Supersymmetric fermions on a graph of seven sites and nine bonds

Spinless fermions may not occupy both ends of a bond, and the bonds are 1–2, 2–3, 2–4, 2–5, 4–6, 4–7, 5–6, 5–7, 6–7. Pᵢ projects on the states with all neighbours of i empty, and H = Σᵢ λᵢ²Pᵢ + Σ λᵢλⱼ(Pᵢc†ᵢcⱼPⱼ + h.c.), the second sum over bonds. Find the lowest eigenvalue E₀, and the particle numbers N at which it occurs, for
  (a) λ = (1, 1, 1, 1, 1, 1, 1)
  (b) λ = (1, 3, 1, 3, 3, 1, 1)
  (c) λ = (3, 3, 3, 1, 1, 2, 2)
  (d) λ = (1, 3, 1, 1, 1, 1, 1)

(a) Q = Σ λᵢcᵢPᵢ has Q² = 0 and QQ† + Q†Q = H. So H ≥ 0, and Q pairs every state of positive energy with one of the other parity. Counting configurations by N gives Witten's index 1 − 7 + 12 − 6 + 1 = 1, so E₀ = 0. With kets listing the occupied sites, created in ascending order, Q|i⟩ = λᵢ|∅⟩ and
  Q|13⟩ = −|1⟩ + |3⟩; Q|14⟩ = −|1⟩ + |4⟩; Q|15⟩ = −|1⟩ + |5⟩; Q|16⟩ = −|1⟩ + |6⟩; Q|17⟩ = −|1⟩ + |7⟩; Q|26⟩ = −|2⟩ + |6⟩; Q|27⟩ = −|2⟩ + |7⟩; Q|34⟩ = −|3⟩ + |4⟩; Q|35⟩ = −|3⟩ + |5⟩; Q|36⟩ = −|3⟩ + |6⟩; Q|37⟩ = −|3⟩ + |7⟩; Q|45⟩ = −|4⟩ + |5⟩
  Q|134⟩ = |13⟩ − |14⟩ + |34⟩; Q|135⟩ = |13⟩ − |15⟩ + |35⟩; Q|136⟩ = |13⟩ − |16⟩ + |36⟩; Q|137⟩ = |13⟩ − |17⟩ + |37⟩; Q|145⟩ = |14⟩ − |15⟩ + |45⟩; Q|345⟩ = |34⟩ − |35⟩ + |45⟩
  Q|1345⟩ = −|134⟩ + |135⟩ − |145⟩ + |345⟩
On N = 1 to 4, Q has the ranks 1, 6, 5, 1, whatever the λ, as rescaling each ket by the product of its λᵢ shows. A sector has as many zero-energy states as configurations, minus the ranks of Q into it and out of it. At N = 2 the number of zero-energy states is 12 − 6 − 5 = 1, namely −|16⟩ + |17⟩ + 2|26⟩ − 2|27⟩ − |36⟩ + |37⟩. On that state Q gives the coefficients 1 − 1 on |1⟩, −2 + 2 on |2⟩, 1 − 1 on |3⟩, −1 + 2 − 1 on |6⟩, 1 − 2 + 1 on |7⟩, and Q† gives 1 − 1 on |136⟩, −1 + 1 on |137⟩. All these sums vanish. So E₀ = 0, and it occurs only at N = 2.

(b) Now
  Q|13⟩ = −|1⟩ + |3⟩; Q|14⟩ = −3|1⟩ + |4⟩; Q|15⟩ = −3|1⟩ + |5⟩; Q|16⟩ = −|1⟩ + |6⟩; Q|17⟩ = −|1⟩ + |7⟩; Q|26⟩ = −|2⟩ + 3|6⟩; Q|27⟩ = −|2⟩ + 3|7⟩; Q|34⟩ = −3|3⟩ + |4⟩; Q|35⟩ = −3|3⟩ + |5⟩; Q|36⟩ = −|3⟩ + |6⟩; Q|37⟩ = −|3⟩ + |7⟩; Q|45⟩ = −3|4⟩ + 3|5⟩
  Q|134⟩ = 3|13⟩ − |14⟩ + |34⟩; Q|135⟩ = 3|13⟩ − |15⟩ + |35⟩; Q|136⟩ = |13⟩ − |16⟩ + |36⟩; Q|137⟩ = |13⟩ − |17⟩ + |37⟩; Q|145⟩ = 3|14⟩ − 3|15⟩ + |45⟩; Q|345⟩ = 3|34⟩ − 3|35⟩ + |45⟩
  Q|1345⟩ = −3|134⟩ + 3|135⟩ − |145⟩ + |345⟩
On N = 1 to 4, Q has the ranks 1, 6, 5, 1. At N = 2 the number of zero-energy states is 12 − 6 − 5 = 1, namely −3|16⟩ + 3|17⟩ + 2|26⟩ − 2|27⟩ − 3|36⟩ + 3|37⟩. On that state Q gives the coefficients 3 − 3 on |1⟩, −2 + 2 on |2⟩, 3 − 3 on |3⟩, −3 + 6 − 3 on |6⟩, 3 − 6 + 3 on |7⟩, and Q† gives 3 − 3 on |136⟩, −3 + 3 on |137⟩. All these sums vanish. So E₀ = 0, and it occurs only at N = 2.

(c) Now
  Q|13⟩ = −3|1⟩ + 3|3⟩; Q|14⟩ = −|1⟩ + 3|4⟩; Q|15⟩ = −|1⟩ + 3|5⟩; Q|16⟩ = −2|1⟩ + 3|6⟩; Q|17⟩ = −2|1⟩ + 3|7⟩; Q|26⟩ = −2|2⟩ + 3|6⟩; Q|27⟩ = −2|2⟩ + 3|7⟩; Q|34⟩ = −|3⟩ + 3|4⟩; Q|35⟩ = −|3⟩ + 3|5⟩; Q|36⟩ = −2|3⟩ + 3|6⟩; Q|37⟩ = −2|3⟩ + 3|7⟩; Q|45⟩ = −|4⟩ + |5⟩
  Q|134⟩ = |13⟩ − 3|14⟩ + 3|34⟩; Q|135⟩ = |13⟩ − 3|15⟩ + 3|35⟩; Q|136⟩ = 2|13⟩ − 3|16⟩ + 3|36⟩; Q|137⟩ = 2|13⟩ − 3|17⟩ + 3|37⟩; Q|145⟩ = |14⟩ − |15⟩ + 3|45⟩; Q|345⟩ = |34⟩ − |35⟩ + 3|45⟩
  Q|1345⟩ = −|134⟩ + |135⟩ − 3|145⟩ + 3|345⟩
On N = 1 to 4, Q has the ranks 1, 6, 5, 1. At N = 2 the number of zero-energy states is 12 − 6 − 5 = 1, namely −|16⟩ + |17⟩ + 2|26⟩ − 2|27⟩ − |36⟩ + |37⟩. On that state Q gives the coefficients 2 − 2 on |1⟩, −4 + 4 on |2⟩, 2 − 2 on |3⟩, −3 + 6 − 3 on |6⟩, 3 − 6 + 3 on |7⟩, and Q† gives 3 − 3 on |136⟩, −3 + 3 on |137⟩. All these sums vanish. So E₀ = 0, and it occurs only at N = 2.

(d) Now
  Q|13⟩ = −|1⟩ + |3⟩; Q|14⟩ = −|1⟩ + |4⟩; Q|15⟩ = −|1⟩ + |5⟩; Q|16⟩ = −|1⟩ + |6⟩; Q|17⟩ = −|1⟩ + |7⟩; Q|26⟩ = −|2⟩ + 3|6⟩; Q|27⟩ = −|2⟩ + 3|7⟩; Q|34⟩ = −|3⟩ + |4⟩; Q|35⟩ = −|3⟩ + |5⟩; Q|36⟩ = −|3⟩ + |6⟩; Q|37⟩ = −|3⟩ + |7⟩; Q|45⟩ = −|4⟩ + |5⟩
  Q|134⟩ = |13⟩ − |14⟩ + |34⟩; Q|135⟩ = |13⟩ − |15⟩ + |35⟩; Q|136⟩ = |13⟩ − |16⟩ + |36⟩; Q|137⟩ = |13⟩ − |17⟩ + |37⟩; Q|145⟩ = |14⟩ − |15⟩ + |45⟩; Q|345⟩ = |34⟩ − |35⟩ + |45⟩
  Q|1345⟩ = −|134⟩ + |135⟩ − |145⟩ + |345⟩
On N = 1 to 4, Q has the ranks 1, 6, 5, 1. At N = 2 the number of zero-energy states is 12 − 6 − 5 = 1, namely −3|16⟩ + 3|17⟩ + 2|26⟩ − 2|27⟩ − 3|36⟩ + 3|37⟩. On that state Q gives the coefficients 3 − 3 on |1⟩, −2 + 2 on |2⟩, 3 − 3 on |3⟩, −3 + 6 − 3 on |6⟩, 3 − 6 + 3 on |7⟩, and Q† gives 3 − 3 on |136⟩, −3 + 3 on |137⟩. All these sums vanish. So E₀ = 0, and it occurs only at N = 2.